Bound states of a waveguide link with two leads

· · ↑
← A B
· C D

The lettered columns are 3 and 1 wide, and the rows, from the top, 1 and 3 high. Each arrow continues its row or column to infinity. With hard walls, bound the eigenvalues λₙ of −∇² below the continuum.

Bounds are rounded outwards (lower ones down, upper ones up). Gaps and binding energies come from the printed numbers.

The leads are 1 wide, so the continuum's edge is π² = 9.869604. Cutting off the leads and separating these pieces, with Neumann conditions on all sides that aren't entirely wall, can only lower any level that lies below the edge:

piece | size | hard on | levels/π²
AC | 3×4 | bottom, top | 0 + (1/4)² = 1/16; (1/3)² + (1/4)² = 25/144; 0 + (1/2)² = 1/4; (1/3)² + (1/2)² = 13/36; (2/3)² + (1/4)² = 73/144; 0 + (3/4)² = 9/16; (1/3)² + (3/4)² = 97/144; (2/3)² + (1/2)² = 25/36; too high: 0 + 1 = 1
BD | 1×4 | right, bottom | (1/2)² + (1/8)² = 17/64; (1/2)² + (3/8)² = 25/64; (1/2)² + (5/8)² = 41/64; too high: (1/2)² + (7/8)² = 65/64

With eleven values below 1, at most eleven levels lie there. Hard walls around ABCD (4×4, with 1/8, 5/16, 5/16, 1/2, 5/8, 5/8, 13/16 and 13/16) prove at least eight.

Cut each lead off. A hard wall at the cut raises the levels. A Robin wall with the coefficient κ = √(t − ε), where t is that lead's threshold, can only lower any level that lies below the energy ε. With ε at the edge, finite elements (Lehmann–Goerisch from below, Ritz from above) bracket the count:

lead kept, in widths | Robin levels ≥ | hard levels ≤ | count | time
0 | 1.215, 3.005, 3.009, 4.654, 5.779, 6.153, 7.405, 7.455, 9.779, 9.956 | 1.234, 3.085, 3.085, 4.935, 6.169, 6.169, 8.020, 8.020, 10.49 | 8 to 9 | 0.5 s
1/2 | 1.225, 3.049, 3.050, 4.799, 5.986, 6.161, 7.648, 7.662, 9.834, 9.982 | 1.227, 3.055, 3.056, 4.825, 6.034, 6.163, 7.775, 7.781, 10.25 | 8 to 9 | 0.5 s
3/2 | 1.225, 3.051, 3.052, 4.812, 6.009, 6.162, 7.705, 7.715, 9.842, 9.952 | 1.226, 3.052, 3.053, 4.813, 6.011, 6.163, 7.713, 7.722, 10.02 | 8 to 9 | 0.6 s

Putting ε at each level gives the lower bounds below, and trial tails that decay at the rate κ give the upper ones. Binding is the edge minus the upper bound.

n | κ | lower | upper | binding/edge | gap/binding
1 | 2.939 | 1.22572 | 1.22573 | 87.6% | 0.00012%
2 | 2.61 | 3.05196 | 3.05197 | 69.1% | 0.00015%
3 | 2.61 | 3.05281 | 3.05282 | 69.1% | 0.00015%
4 | 2.248 | 4.81236 | 4.81239 | 51.2% | 0.00059%
5 | 1.964 | 6.01038 | 6.01041 | 39.1% | 0.00078%
6 | 1.925 | 6.16226 | 6.16227 | 37.6% | 0.00027%
7 | 1.469 | 7.70935 | 7.70938 | 21.9% | 0.0014%
8 | 1.466 | 7.71855 | 7.71858 | 21.8% | 0.0014%
9 | 0.0882 | 9.861751 | 9.861802 | 0.079% | 0.65%

So exactly nine levels lie below the edge, and the hard walls miss one. The maps give the trial probabilities in percent (uncertified), with the sign of ψ, or ± where both signs matter. Levels 2 and 3 are left out, as nearly degenerate.

n = 1, with under 1% in the leads:
 9  1
82  8

n = 4, with under 1% in the leads:
±20  +8
±54 ±18

n = 5, with 1% in the leads:
+16  +9
±62 +12

n = 6, with under 1% in the leads:
−20  <1
±60 +20

n = 7, with 3% in the leads:
±22  −9
±49 ±17

n = 8, with 3% in the leads:
±20 +11
±48 ±18

n = 9, with 68% in the leads:
 −5  −3
±18  ±6